Gap of an Ising-like XXZ ferromagnet on the Shastry–Sutherland lattice

Spins ½ sit on the Shastry–Sutherland lattice (each site has 4 axial bonds and 1 diagonal bond). H sums a term h over the bonds: P + 2Q on axial bonds and P + Q on diagonal bonds, where P projects on |↑↑⟩ − |↓↓⟩ and Q on the singlet. Bound the least nonzero level Δ in the limit of large tori.

All bounds are rounded outwards (lower ones down, upper ones up). The percentage width comes from the printed bounds.

In Pauli matrices, h = 3/4 − (3/4)XX′ − (1/4)YY′ − (1/4)ZZ′ on axial bonds and h = 1/2 − (1/2)XX′ on diagonal bonds. The two uniform products of |↑⟩ ± |↓⟩ have zero energy, and overlap by 0 per site.

Upper bounds. Call one ground state's spin 0 and the orthogonal spin 1. Then h on axial bonds gives 01 the energy 3/2, with amplitude −1/2 for 01 ↔ 10; h on diagonal bonds gives 01 the energy 1, with amplitude 0 for 01 ↔ 10. Waves of a few flips become orthogonal to both ground states on large tori. One flip spread evenly over all sites costs 4 × 1 + 1 × 1 = 5.

Lower bounds come from H² ≥ γH. In H², products of disjoint bonds are ≥ 0, and adjacent ones obey {h,h′} ≥ −c(h + h′), with c set by the worse parity sector of three spins:
axial then axial, on ↑↑↑, ↓↓↑, ↓↑↓, ↑↓↓: h + h′ = [[2,−1,0,−1], [−1,3,−2,0], [0,−2,4,−2], [−1,0,−2,3]]/2, {h,h′} = [[2,−3,4,−3], [−3,4,−6,5], [4,−6,8,−6], [−3,5,−6,4]]/4, c = 1/6
axial then diagonal, on ↑↑↑, ↓↓↑, ↓↑↓, ↑↓↓: h + h′ = [[2,−1,0,−1], [−1,2,−1,0], [0,−1,3,−2], [−1,0,−2,3]]/2, {h,h′} = [[2,−2,3,−3], [−2,2,−3,3], [3,−3,4,−4], [−3,3,−4,4]]/4, c = (−8 + √78)/14 ≤ 0.06
Also h ≤ h² ≤ 2h on axial bonds and h² = h on diagonal bonds. So the weakest bonds, the axial ones, are left with γ = 1 − 6 × 1/6 − 2 × 0.06 ≈ −0.12, which proves nothing.

Knabe's argument squares the star of bonds at each site, which counts each adjacent pair once and each h² twice. The star of 5 has gap 1. Then the weakest bonds, the axial ones, are left with γ = 1 + 1 − 2 = 0, which proves nothing.
The triangles of bonds have gap 2. Square each instead, correct the count of h², and pay c for the adjacent pairs left over. Then the weakest bonds, the axial ones, are left with γ = 1 × 2 − 5 × 1/6 − 1 × 0.06, and Δ ≥ 83/75.

A semidefinite program instead splits H² − γH, sharing out its nearby products and each P and Q among clusters so that every cluster's operator is ≥ 0:
clusters added | shapes so far | unknown weights | Δ ≥ | seconds
three connected sites | 4 | 12 | 2.31 | 0.03
a site with its neighbours and all their mutual bonds | 5 | 38 | 2.76 | 0.09
loops of 3 and 4 sites | 6 | 42 | 4.07 | 0.1
all connected sets of 4 | 20 | 171 | 4.22 | 0.3
all connected sets of 5 | 72 | 1005 | 4.99997 | 2
Without the products of disjoint bonds, the last row would give 2.67.

So 4.99997 ≤ Δ ≤ 5, a width of under 0.001% of the upper bound.